Half molecule, half atom: a lower bound for masses 1, 0.8 and 5 and charges −1, −1 and 1

In the 3D continuum (ħ = 1), three particles with masses 1, 0.8 and 5 and charges −1, −1 and 1 have
H = p₁²/2 + 5p₂²/8 + p₃²/10 + 1/r₁₂ − 1/r₁₃ − 1/r₂₃.
E is the bottom of the spectrum at zero total momentum.

Final and intermediate bounds are rounded outwards (lower ones down, upper ones up), with their coefficients and those of P rounded in the safe direction. Gaps come from the printed bounds.

1. The split. H is the sum of a molecule with 1 and 2 fixed and an atom with 3 fixed, so E is at least the sum of their lowest energies:
H′ = p₃²/10 + 0.16(1.05/r₁₂ − 1/r₁₃ − 1/r₂₃),
H″ = p₁²/2 + 5p₂²/8 + 0.832/r₁₂ − 0.84/r₁₃ − 0.84/r₂₃.
By scaling, H′ is at least 5·0.16² times the least value of ε + 1.05/R, where ε is the lowest level of h = −∇²/2 − 1/r₁ − 1/r₂ with centres R apart.

2. The molecule at a few distances. Put ξ = (r₁ + r₂)/R, η = (r₂ − r₁)/R, x = η² and ψ = (ξ + c)^σ·e^(−pξ)P(x), with σ = 2R/(2p) − 1. Then hψ/ψ + 2p²/R² = (GP/P − f)/(2r₁r₂), where y = 1/(ξ + c),
f = σ[2pc + σ + 1 − 2(p(c² − 1) + cσ)y + (σ − 1)(c² − 1)y²] and GP = (1 − x)(p²P − 2P′ − 4xP″) + 4xP′.
By Barta's inequality, P > 0 and GP ≥ P·max f prove that h is at least −2p²/R². P comes from the power series, and a polynomial is nonnegative on [0, 1] if its coefficients' running sums are.
R = 1.2, p = 0.997: σ = 2.4/1.994 − 1 ≈ 0.20361, and c = 0.92 gives f ≤ 0.6186 − 0.0139y + 0.0250y² ≤ 0.6186 for 0 < y ≤ 1/1.92. P = 1 + 0.187x has GP − 0.6186P = 0.001409 + 0.198192483x − 0.185879683x² ≥ 0. So R²ε ≥ −1.988018.
R = 2.5, p = 1.77: σ = 5/3.54 − 1 ≈ 0.41243, and c = 0.9 gives f ≤ 1.897 − 0.028y + 0.047y² ≤ 1.897 for 0 < y ≤ 1/1.9. P = 1 + 0.617x + 0.111x² has GP − 1.897P = 0.0019 − 0.0003497x + 0.4241856x² − 0.3477519x³ ≥ 0. So R²ε ≥ −6.2658.
R = 4.3, p = 2.68: σ = 8.6/5.36 − 1 ≈ 0.60448, and c = 0.9 gives f ≤ 3.886 − 0.042y + 0.046y² ≤ 3.886 for 0 < y ≤ 1/1.9. P = 1 + 1.64x + 0.67x² + 0.12x³ has GP − 3.886P = 0.0164 + 0.023696x + 0.229452x² + 0.62336x³ − 0.861888x⁴ ≥ 0. So R²ε ≥ −14.3648.
R = 9.3, p = 5.15: σ = 18.6/10.3 − 1 ≈ 0.80583, and c = 0.926 gives f ≤ 9.141 − 0.019y + 0.023y² ≤ 9.141 for 0 < y ≤ 1/1.926. P = 1 + 8.69x + 14.7x² + 10.6x³ + 4.3x⁴ + 1.14x⁵ has GP − 9.141P = 0.0015 + 0.262735x + 1.027525x² − 1.23685x³ + 0.60195x⁴ + 31.16816x⁵ − 30.23565x⁶ ≥ 0. So R²ε ≥ −53.045.

3. Between them. R²ε is concave, since in units of R the operator R²h is linear in R. So it lies above its chords, and for U = ε + 1.05/R:
R ≤ 0.75: the united atom gives R²ε ≥ −2R², and U ≥ −0.6.
0.75 to 1.2: R²ε ≥ 0.313 − 1.918R, so U ≥ 0.313/R² − 0.868/R ≥ −0.601, with the minimum at R = 0.75.
1.2 to 2.5: R²ε ≥ 1.961 − 3.291R, so U ≥ 1.961/R² − 2.241/R ≥ −0.641, with the minimum at R ≈ 1.75.
2.5 to 4.3: R²ε ≥ 4.984 − 4.500R, so U ≥ 4.984/R² − 3.45/R ≥ −0.598, with the minimum at R ≈ 2.89.
4.3 to 9.3: R²ε ≥ 18.904 − 7.737R, so U ≥ 18.904/R² − 6.687/R ≥ −0.592, with the minimum at R ≈ 5.65.
R ≥ 9.3: ε rises with R (Lieb and Simon), so U ≥ −53.045/9.3² ≥ −0.614.
So H′ ≥ −5·0.16²·0.641 ≥ −0.0821.

4. The atom. Without 0.832/r₁₂ the ground state is exp(−0.84r₁₃ − 0.672r₂₃), at −0.3528 − 0.28224 = −0.63504, and the next level is 0.21168 higher. The bare ground state has ⟨r₁₂⟩ = 3/1.68 + 3/1.344 − (3·0.84² + 7·0.84·0.672 + 3·0.672²)/(2·1.512³) ≤ 2.945, so by Cauchy–Schwarz 0.832/r₁₂ is at least 0.832/2.945 times its projector. That lifts this one state and leaves the next level where it is.
H″ ≥ −0.63504 + min(0.832/2.945, 0.21168) ≥ −0.4234. Together, E ≥ −0.0821 − 0.4234 = −0.5055.

5. Bazley's bound on the whole of H. With p₃² dropped, the bare state exp(−r₁₃ − 0.8r₂₃) has ⟨r₁₂⟩ ≤ 2.474, and the same projection gives E ≥ −0.9 + min(1/2.474, 0.3) = −0.6.

6. A trial state. Any state's mean energy bounds E from above. Put r₁₂ = x + y, r₁₃ = x + z, r₂₃ = y + z, with volume r₁₂r₁₃r₂₃ dx dy dz. For the weight exp(−αx − βy − γz), let Π = αβγ. In units of 1/Π³, the overlap (the integral of 1) is 2(α + β + γ)(αβ + αγ + βγ) − 4Π, and the integral of 1/r₁₂ is 2α²β² + (α + β + γ)Π. By parts, ψ = e^(−F) has ⟨p²⟩ = ⟨∇²F⟩/2. Take ψ = exp(−11r₁₃/2 − r₂₃/2).
ψ² has (α, β, γ) = (11, 1, 12), Π = 132 and overlap 2·24·155 − 4·132 = 6912. 1/r₁₂ gives 2·11² + 3168 = 3410, 1/r₁₃ gives 2·132² + 3168 = 38016 and 1/r₂₃ gives 2·12² + 3168 = 3456.
Then p₁² gives (11/2)·38016 = 209088, p₂² gives (1/2)·3456 = 1728 and p₃² gives (11/2)·38016 + (1/2)·3456 = 210816. The kinetic energy is (1/2)·209088 + (5/8)·1728 + 0.1·210816 = 126705.6 and the net attraction is −3410 + 38016 + 3456 = 38062.
Multiplying the exponents by λ gives ⟨H⟩ ≤ 18.332λ² − 5.5066λ. At λ ≈ 0.1502, E ≤ −5.5066²/(4·18.332) ≤ −0.4135. That fails to prove binding: an atom with the other particle far away does better, E ≤ −5/12 ≤ −0.4166.

Result: −0.5055 ≤ E ≤ −0.4166. Relative to the separate atom's binding, 0.4166, the gaps are 21.3% (molecule plus atom) and 44.0% (Bazley).

Second case. Three particles with masses 1, 0.8 and 5 and charges −1, −1 and 5/4 have
H = p₁²/2 + 5p₂²/8 + p₃²/10 + 1/r₁₂ − 5/(4r₁₃) − 5/(4r₂₃).

1. The split.
H′ = p₃²/10 + 0.2(1.05/r₁₂ − 1/r₁₃ − 1/r₂₃),
H″ = p₁²/2 + 5p₂²/8 + 0.79/r₁₂ − 1.05/r₁₃ − 1.05/r₂₃.
By scaling, H′ is at least 5·0.2² times the least value of ε + 1.05/R, where ε is the lowest level of h = −∇²/2 − 1/r₁ − 1/r₂ with centres R apart.

2. The molecule at a few distances.
R = 1.1, p = 0.928: σ = 2.2/1.856 − 1 ≈ 0.18534, and c = 0.92 gives f ≤ 0.5362 − 0.0103y + 0.0232y² ≤ 0.5372 for 0 < y ≤ 1/1.92. P = 1 + 0.16x has GP − 0.5372P = 0.003984 + 0.15065344x − 0.13778944x² ≥ 0. So R²ε ≥ −1.722368.
R = 2.4, p = 1.72: σ = 4.8/3.44 − 1 ≈ 0.39535, and c = 0.9 gives f ≤ 1.776 − 0.022y + 0.046y² ≤ 1.778 for 0 < y ≤ 1/1.9. P = 1 + 0.59x + 0.1x² has GP − 1.778P = 0.0004 + 0.078036x + 0.372584x² − 0.29584x³ ≥ 0. So R²ε ≥ −5.9168.
R = 4.5, p = 2.78: σ = 9/5.56 − 1 ≈ 0.61871, and c = 0.9 gives f ≤ 4.098 − 0.035y + 0.045y² ≤ 4.098 for 0 < y ≤ 1/1.9. P = 1 + 1.81x + 0.8x² + 0.16x³ has GP − 4.098P = 0.0104 + 0.102624x + 0.115916x² + 1.118144x³ − 1.236544x⁴ ≥ 0. So R²ε ≥ −15.4568.
R = 9.3, p = 5.15: σ = 18.6/10.3 − 1 ≈ 0.80583, and c = 0.926 gives f ≤ 9.141 − 0.019y + 0.023y² ≤ 9.141 for 0 < y ≤ 1/1.926. P = 1 + 8.69x + 14.7x² + 10.6x³ + 4.3x⁴ + 1.14x⁵ has GP − 9.141P = 0.0015 + 0.262735x + 1.027525x² − 1.23685x³ + 0.60195x⁴ + 31.16816x⁵ − 30.23565x⁶ ≥ 0. So R²ε ≥ −53.045.

3. Between them.
R ≤ 0.75: the united atom gives R²ε ≥ −2R², and U ≥ −0.6.
0.75 to 1.1: R²ε ≥ 0.155 − 1.707R, so U ≥ 0.155/R² − 0.657/R ≥ −0.601, with the minimum at R = 0.75.
1.1 to 2.4: R²ε ≥ 1.827 − 3.227R, so U ≥ 1.827/R² − 2.177/R ≥ −0.649, with the minimum at R ≈ 1.68.
2.4 to 4.5: R²ε ≥ 4.986 − 4.543R, so U ≥ 4.986/R² − 3.493/R ≥ −0.612, with the minimum at R ≈ 2.85.
4.5 to 9.3: R²ε ≥ 19.782 − 7.831R, so U ≥ 19.782/R² − 6.781/R ≥ −0.582, with the minimum at R ≈ 5.83.
R ≥ 9.3: ε rises with R (Lieb and Simon), so U ≥ −53.045/9.3² ≥ −0.614.
So H′ ≥ −5·0.2²·0.649 = −0.1298.

4. The atom. Without 0.79/r₁₂ the ground state is exp(−1.05r₁₃ − 0.84r₂₃), at −0.55125 − 0.441 = −0.99225, and the next level is 0.33075 higher. The bare ground state has ⟨r₁₂⟩ = 3/2.1 + 3/1.68 − (3·1.05² + 7·1.05·0.84 + 3·0.84²)/(2·1.89³) ≤ 2.356, so by Cauchy–Schwarz 0.79/r₁₂ is at least 0.79/2.356 times its projector.
H″ ≥ −0.99225 + min(0.79/2.356, 0.33075) = −0.6615. Together, E ≥ −0.1298 − 0.6615 = −0.7913.

5. Bazley's bound on the whole of H. With p₃² dropped, the bare state exp(−5r₁₃/4 − r₂₃) has ⟨r₁₂⟩ ≤ 1.979, and the same projection gives E ≥ −45/32 + min(1/1.979, 15/32) = −0.9375.

6. A trial state. Take ψ = exp(r₁₂/2 − 7r₁₃/2 − 2r₂₃).
ψ² has (α, β, γ) = (6, 3, 11), Π = 198 and overlap 2·20·117 − 4·198 = 3888. 1/r₁₂ gives 2·18² + 3960 = 4608, 1/r₁₃ gives 2·66² + 3960 = 12672 and 1/r₂₃ gives 2·33² + 3960 = 6138.
Then p₁² gives −(1/2)·4608 + (7/2)·12672 = 42048, p₂² gives −(1/2)·4608 + 2·6138 = 9972 and p₃² gives (7/2)·12672 + 2·6138 = 56628. The kinetic energy is (1/2)·42048 + (5/8)·9972 + 0.1·56628 = 32919.3 and the net attraction is −4608 + (5/4)·12672 + (5/4)·6138 = 37809/2.
Multiplying the exponents by λ gives ⟨H⟩ ≤ 8.4669λ² − 4.8622λ. At λ ≈ 0.2871, E ≤ −4.8622²/(4·8.4669) ≤ −0.6980.

Result: −0.7913 ≤ E ≤ −0.6980. Relative to the trial state's total binding, 0.6980, the gaps are 13.4% (molecule plus atom) and 34.3% (Bazley). A large basis gives −0.7169 (uncertified), 0.0744 above the lower bound and 0.0189 below the upper.